Driven Jaynes–Cummings model with a Kerr term: bounds on ⟨a†a⟩

A doublet (σz = ±1, σ₊ = σ₋† = |↑⟩⟨↓|) couples to an untruncated oscillator a. In units of a's quantum,
H = a†a + 2.5σz + 0.5a†²a² + 0.8(aσ₊ + a†σ₋) + 1.5(σ₊ + σ₋).
Enclose ⟨a†a⟩ in the lowest of the states that H connects to |0,↓⟩ (no quanta).

Bounds are rounded outwards (lower ones down, upper ones up), and pivots are rounded down. Widths come from the printed numbers.

aσ₊ annihilates |0,↓⟩, and σ₊ and a†σ₋ alternately generate |0,↓⟩, |0,↑⟩, |1,↓⟩, |1,↑⟩, |2,↓⟩, …. In this chain d(n) = ⟨n|H|n⟩ and β(n) = ⟨n−1|H|n⟩², counting sites from 0.
|j,↓⟩: d(2j) = 0.5j² + 0.5j − 2.5, β(2j) = 0.64j.
|j,↑⟩: d(2j+1) = 0.5j² + 0.5j + 2.5, β(2j+1) = 2.25.
Thus d = −2.5, 2.5, −1.5, 3.5, 0.5, 5.5, 3.5, 8.5, … and β = 0, 2.25, 0.64, 2.25, 1.28, 2.25, 1.92, 2.25, ….

The lowest state is a trial state for H + εa†a, whose lowest level therefore obeys E(ε) ≤ E(0) + ε⟨a†a⟩. So E(0) is needed from above, and E(±ε) from below. The state ψ = (100, −31, 23, −6, 2) has Σψ² = 11530 and Σdψ² = −25000 + 2402.5 − 793.5 + 126 + 2 = −23263, and the links subtract 2(3100√2.25 + 713√0.64 + 138√2.25 + 12√1.28) ≥ 10881.9, so ⟨H⟩ ≤ (−23263 − 10881.9)/11530 ≤ −2.9613. Its own value of a†a, (529 + 36 + 8)/11530 ≈ 0.0497, is no bound.

For ε = 0.05, d(2j) = 0.5j² + 0.55j − 2.5 and d(2j+1) = 0.5j² + 0.55j + 2.5. For any weight q > 0, a link can lower the energy by at most qψ(n)² + (β/q)ψ(n−1)², by a completed square. So H ≥ diag R, with R(n) = d(n) − q(n) − β(n+1)/q(n+1) and q(0) = 0. The weights q(2j) = 1.25j and q(2j+1) = 5 give
R(2j) = 0.5j² + 0.55j − 2.5 − 1.25j − 0.45 = 0.5j² − 0.7j − 2.95,
R(2j+1) = 0.5j² + 0.55j + 2.5 − 5 − 0.512 = 0.5j² + 0.55j − 3.012.
Beyond site 4, R(n) ≥ R(6) = −0.55 ≥ x = −2.9595, so there the pivots of H − x, eliminated inwards by p(n) = d(n) − x − β(n+1)/p(n+1), are at least q(n). From q(5) = 5, rounding down:
p(4): 3.5595 − 2.25/5 → 3.1095
p(3): 6.5095 − 1.28/3.1095 → 6.0978
p(2): 1.5095 − 2.25/6.0978 → 1.1405
p(1): 5.4595 − 0.64/1.1405 → 4.8983
p(0): 0.4595 − 2.25/4.8983 → 0.0001
All are positive, so E(0.05) ≥ −2.9595.

For ε = −0.05, d(2j) = 0.5j² + 0.45j − 2.5 and d(2j+1) = 0.5j² + 0.45j + 2.5. The same q gives R(2j) = 0.5j² − 0.8j − 2.95 and R(2j+1) = 0.5j² + 0.45j − 3.012. Beyond site 4, R(n) ≥ R(6) = −0.85 ≥ x = −2.9643, and from q(5) = 5:
p(4): 3.3643 − 2.25/5 → 2.9143
p(3): 6.4143 − 1.28/2.9143 → 5.975
p(2): 1.4143 − 2.25/5.975 → 1.0377
p(1): 5.4643 − 0.64/1.0377 → 4.8475
p(0): 0.4643 − 2.25/4.8475 → 0.0001
So E(−0.05) ≥ −2.9643.

Hence ⟨a†a⟩ ≥ (−2.9595 + 2.9613)/0.05 = 0.036 and ⟨a†a⟩ ≤ (−2.9613 + 2.9643)/0.05 = 0.06. With more digits in the energies, and ⟨a†a⟩ ≈ 0.0478 as the scale:
last site kept | ε | lower | upper | width/⟨a†a⟩
2 | ±0.1 | −0.12 | 0.22 | 7.1
2 | ±0.01 | −1.56 | 1.66 | 67
2 | ±0.001 | −16.0 | 16.1 | 672
4 | ±0.1 | 0.042 | 0.055 | 0.27
4 | ±0.01 | 0.032 | 0.064 | 0.67
4 | ±0.001 | −0.11 | 0.20 | 6.5
8 | ±0.1 | 0.0433 | 0.0532 | 0.21
8 | ±0.01 | 0.04731 | 0.04828 | 0.020
8 | ±0.001 | 0.047743 | 0.047840 | 0.0020

The curvature −E″(0) ≈ 0.097 adds about 0.097|ε| to the width at small ε, while errors in the energies are divided by |ε|. From the row with last site 8 and ε = ±0.001, 0.047743 ≤ ⟨a†a⟩ ≤ 0.047840.